Testing six moments of four fermion modes

The c are fermion operators, and n = c†c. Does any state have these means?
  (a) ⟨n₁n₃⟩ = 0.1, ⟨n₁n₄⟩ = 0.4, ⟨n₂n₄⟩ = 0.1, ⟨n₁c†₃c₄⟩ = −0.2, ⟨n₄c†₁c₂⟩ = −0.2, ⟨c†₁c†₃c₄c₂⟩ = 0
  (b) ⟨n₁n₃⟩ = 0.15, ⟨n₁n₄⟩ = 0.2, ⟨n₂n₄⟩ = 0.05, ⟨n₁c†₃c₄⟩ = 0.1, ⟨n₄c†₁c₂⟩ = −0.1, ⟨c†₁c†₃c₄c₂⟩ = 0.05
  (c) ⟨n₁n₃⟩ = 0.05, ⟨n₁n₄⟩ = 0.05, ⟨n₂n₄⟩ = 0.05, ⟨n₁c†₃c₄⟩ = 0.05, ⟨n₄c†₁c₂⟩ = −0.05, ⟨c†₁c†₃c₄c₂⟩ = −0.05
  (d) ⟨n₁n₃⟩ = 0.05, ⟨n₁n₄⟩ = 0.8, ⟨n₂n₄⟩ = 0.05, ⟨n₁c†₃c₄⟩ = −0.2, ⟨n₄c†₁c₂⟩ = 0, ⟨c†₁c†₃c₄c₂⟩ = −0.05

(a) For A = x₁·c₃c₁ + x₂·c₄c₁ + x₃·c₄c₂ with real x, every state has ⟨A†A⟩ = xᵀMx ≥ 0 (the D condition). Here Mᵢⱼ is the real part of ⟨Oᵢ†Oⱼ⟩, for the operators O in A. The given means are real, so the adjoint of each operator has the same mean:
  M₁₁ = ⟨n₁n₃⟩; M₁₂ = ⟨n₁c†₃c₄⟩; M₁₃ = ⟨c†₁c†₃c₄c₂⟩
  M₂₂ = ⟨n₁n₄⟩; M₂₃ = ⟨n₄c†₁c₂⟩
  M₃₃ = ⟨n₂n₄⟩
With the given numbers, M = [[0.1, −0.2, 0], [−0.2, 0.4, −0.2], [0, −0.2, 0.1]]. No principal 2 × 2 minor is negative. Completing squares,
  10xᵀMx = (x₁ − 2x₂)² + (−2x₂ + x₃)² − 4x₂².

The squared forms are independent, so a negative coefficient makes xᵀMx negative for some x, and no state has these means. For example, A = c₃c₁ + c₄c₁ + c₄c₂ demands ⟨n₁n₃⟩ + ⟨n₁n₄⟩ + ⟨n₂n₄⟩ + 2⟨n₁c†₃c₄⟩ + 2⟨n₄c†₁c₂⟩ + 2⟨c†₁c†₃c₄c₂⟩ ≥ 0, but 0.1 + 0.4 + 0.1 + 2·(−0.2) + 2·(−0.2) = −0.2.

(b) With the given numbers, M = [[0.15, 0.1, 0.05], [0.1, 0.2, −0.1], [0.05, −0.1, 0.05]]. Completing squares,
  20xᵀMx = (x₁ − 2x₂ + x₃)² + 2(x₁ + 2x₂)² − 8x₂².

No state has these means: A = c₃c₁ − c₄c₁ − c₄c₂ demands ⟨n₁n₃⟩ + ⟨n₁n₄⟩ + ⟨n₂n₄⟩ − 2⟨n₁c†₃c₄⟩ + 2⟨n₄c†₁c₂⟩ − 2⟨c†₁c†₃c₄c₂⟩ ≥ 0, but 0.15 + 0.2 + 0.05 − 2·0.1 + 2·(−0.1) − 2·0.05 = −0.1.

(c) With the given numbers, M = [[0.05, 0.05, −0.05], [0.05, 0.05, −0.05], [−0.05, −0.05, 0.05]]. Completing squares,
  20xᵀMx = (x₁ + x₂ − x₃)².

No square has a negative coefficient, which proves nothing by itself. But the means are those of 3|1100⟩ + |1010⟩ + |1001⟩ − 2|0110⟩ − |0101⟩ + 2|0011⟩ (created in the order of the modes), of squared norm 20.

(d) With the given numbers, M = [[0.05, −0.2, −0.05], [−0.2, 0.8, 0], [−0.05, 0, 0.05]]. Completing squares,
  20xᵀMx = (−x₁ + x₃)² + (−x₁ + 4x₂)² − x₁².

No state has these means: A = 3c₃c₁ + c₄c₁ + 2c₄c₂ demands 9⟨n₁n₃⟩ + ⟨n₁n₄⟩ + 4⟨n₂n₄⟩ + 6⟨n₁c†₃c₄⟩ + 4⟨n₄c†₁c₂⟩ + 12⟨c†₁c†₃c₄c₂⟩ ≥ 0, but 9·0.05 + 0.8 + 4·0.05 + 6·(−0.2) + 12·(−0.05) = −0.35.